A sum of squares for a compass model in a field on two triangles that share a side

Each site has a spin ½ with Pauli matrices X, Y, Z, and a string is a product of these. Enclose the lowest eigenvalue E₀ of
  (a) H = −Z₁Z₂ − X₁X₃ − Y₂Y₃ − X₂X₄ − Z₃Z₄ − Y₁ − Y₂ − Y₃ − Y₄
  (b) H = −Y₁Y₂ − X₁X₃ − Z₂Z₃ − X₂X₄ − Y₃Y₄ − Y₁ − Y₂ − Y₃ − Y₄

Bounds are rounded outwards (lower ones down, upper ones up). Unless stated otherwise, percentages come from the rounded numbers as printed.

(a) Giving each term its own lowest eigenvalue, E₀ ≥ −9. The aim is to write the energy as a constant plus squares A†A, whose means cannot be negative. H is unchanged by the site permutation (1 4)(2 3). Average the ground state over the group that this generates, and write ≃ between operators that then have equal means. Then H ≃ −2Z₁Z₂ − 2X₁X₃ − Y₂Y₃ − 2Y₁ − 2Y₂. In A†A, two strings with real coefficients leave a cross term only if they commute, and a relative factor i reverses that. Take
  A₁ = 8 − 3Z₁Z₂ − X₁X₃ − 2Y₂Y₃ − 6Y₂ − 3iZ₂X₄
    A₁†A₁ = 123 − 48Z₁Z₂ − 16X₁X₃ − 32Y₂Y₃ − 96Y₂ + 12X₁Y₂X₃ + 24Y₃ − 12X₂Y₃X₄ − 36X₂X₄ ≃ 123 − 48Z₁Z₂ − 52X₁X₃ − 32Y₂Y₃ − 72Y₂
  A₂ = 8Z₁Z₂ − 3Y₁ + 8iX₁Z₂ − iZ₁X₃ − 2iY₁Z₂X₃
    A₂†A₂ = 142 − 128Y₁ − 38X₁X₃ − 48Z₁Z₂
Let W = 2A₁†A₁ + A₂†A₂, and compare it with the energy term by term:
operator | coefficient in W | in 72H
Z₁Z₂ | 2·(−48) − 48 = −144 | −144
X₁X₃ | 2·(−52) − 38 = −142 | −144
Y₂Y₃ | 2·(−32) = −64 | −72
Y₁ | −128 | −144
Y₂ | 2·(−72) = −144 | −144
1 | 2·123 + 142 = 388 | 0
So 72H ≃ W − 388 − 2X₁X₃ − 8Y₂Y₃ − 16Y₁. As ⟨W⟩ ≥ 0 and no string's mean exceeds 1 in size, E₀ ≥ (−388 − 2 − 8 − 16)/72 = −23/4 = −5.75.

For an upper bound, start from the state with Y₁ = Y₂ = Y₃ = Y₄ = 1. With c = cos θ and s = sin θ, U = exp(iθG/2) has U†PU = cP + i·sPG if P anticommutes with G. Apply U in turn for
  G = X₃Z₄, c₁ = 24/25, s₁ = −7/25
  G = X₁Z₂, c₂ = 24/25, s₂ = −7/25
  G = X₁Z₃, c₃ = 24/25, s₃ = 7/25
  G = X₂Z₄, c₄ = 24/25, s₄ = 7/25
Only products of the fixed strings have nonzero means in the starting state, so ⟨Z₁Z₂⟩ = −s₂c₃c₄ − s₁s₃s₄ = 7/25, ⟨X₁X₃⟩ = c₁s₃ = 168/625, ⟨Y₂Y₃⟩ = c₁c₂c₃c₄ = 331776/390625, ⟨X₂X₄⟩ = c₁s₄ = 168/625, ⟨Z₃Z₄⟩ = −s₁ = 7/25, ⟨Y₁⟩ = c₂c₃ = 576/625, ⟨Y₂⟩ = c₂c₄ = 576/625, ⟨Y₃⟩ = c₁c₃ = 576/625, ⟨Y₄⟩ = c₁c₄ = 576/625. This gives ⟨H⟩ = −7/25 − 168/625 − 331776/390625 − 168/625 − 7/25 − 576/625 − 576/625 − 576/625 − 576/625 ≤ −5.6333.

Hence −5.75 ≤ E₀ ≤ −5.6333, a gap of 2.1% of the trial energy's depth below the spectrum's mean (at 0). Numerically (uncertified) E₀ ≈ −5.6468, so the lower bound has 88% of the slack. Of the unrounded lower bound's slack in the ground state, in shares rounded to add up, the squares in turn hold 33%, 6%, and the leftover terms 61%.

(b) Term by term, E₀ ≥ −9. Average as before. Then H ≃ −2Y₁Y₂ − 2X₁X₃ − Z₂Z₃ − 2Y₁ − 2Y₂. Take
  A₁ = 1 − 3X₁X₃ + 3iZ₁X₃
    A₁†A₁ = 19 − 6X₁X₃ − 18Y₁
  A₂ = 1 − 4Z₂Z₃ − 2iX₂Z₃ − 2iY₁X₂Z₃ + iY₂Z₃X₄
    A₂†A₂ = 26 − 8Z₂Z₃ − 16Y₂ − 16Y₁Y₂ − 8X₂X₄ + 8Y₁ ≃ 26 − 8Z₂Z₃ − 16Y₂ − 16Y₁Y₂ − 8X₁X₃ + 8Y₁
Let W = 4A₁†A₁ + 3A₂†A₂:
operator | in W | in 24H
Y₁Y₂ | 3·(−16) = −48 | −48
X₁X₃ | 4·(−6) + 3·(−8) = −48 | −48
Z₂Z₃ | 3·(−8) = −24 | −24
Y₁ | 4·(−18) + 3·8 = −48 | −48
Y₂ | 3·(−16) = −48 | −48
1 | 4·19 + 3·26 = 154 | 0
So 24H ≃ W − 154. As ⟨W⟩ ≥ 0, E₀ ≥ −77/12 ≥ −6.4167.

For an upper bound, start from the state with Y₁ = Y₂ = Y₃ = Y₄ = 1. Apply U in turn for
  G = X₂Z₃, c₁ = 24/25, s₁ = −7/25
  G = X₂Z₄, c₂ = 40/41, s₂ = 9/41
  G = Z₁X₃, c₃ = 40/41, s₃ = 9/41
Then ⟨Y₁Y₂⟩ = ⟨Y₃Y₄⟩ = c₁c₂c₃ = 1536/1681, ⟨X₁X₃⟩ = s₃ = 9/41, ⟨Z₂Z₃⟩ = −s₁c₂c₃ = 448/1681, ⟨X₂X₄⟩ = s₂ = 9/41, ⟨Y₁⟩ = c₃ = 40/41, ⟨Y₂⟩ = c₁c₂ = 192/205, ⟨Y₃⟩ = c₁c₃ = 192/205, ⟨Y₄⟩ = c₂ = 40/41. This gives ⟨H⟩ = −1536/1681 − 9/41 − 448/1681 − 9/41 − 1536/1681 − 40/41 − 192/205 − 192/205 − 40/41 ≤ −6.3574.

Hence −6.4167 ≤ E₀ ≤ −6.3574, a gap of 0.93% of the trial energy's depth below the spectrum's mean (at 0). Numerically E₀ ≈ −6.3657, so the lower bound has 86% of the slack. The squares hold 32%, 68%.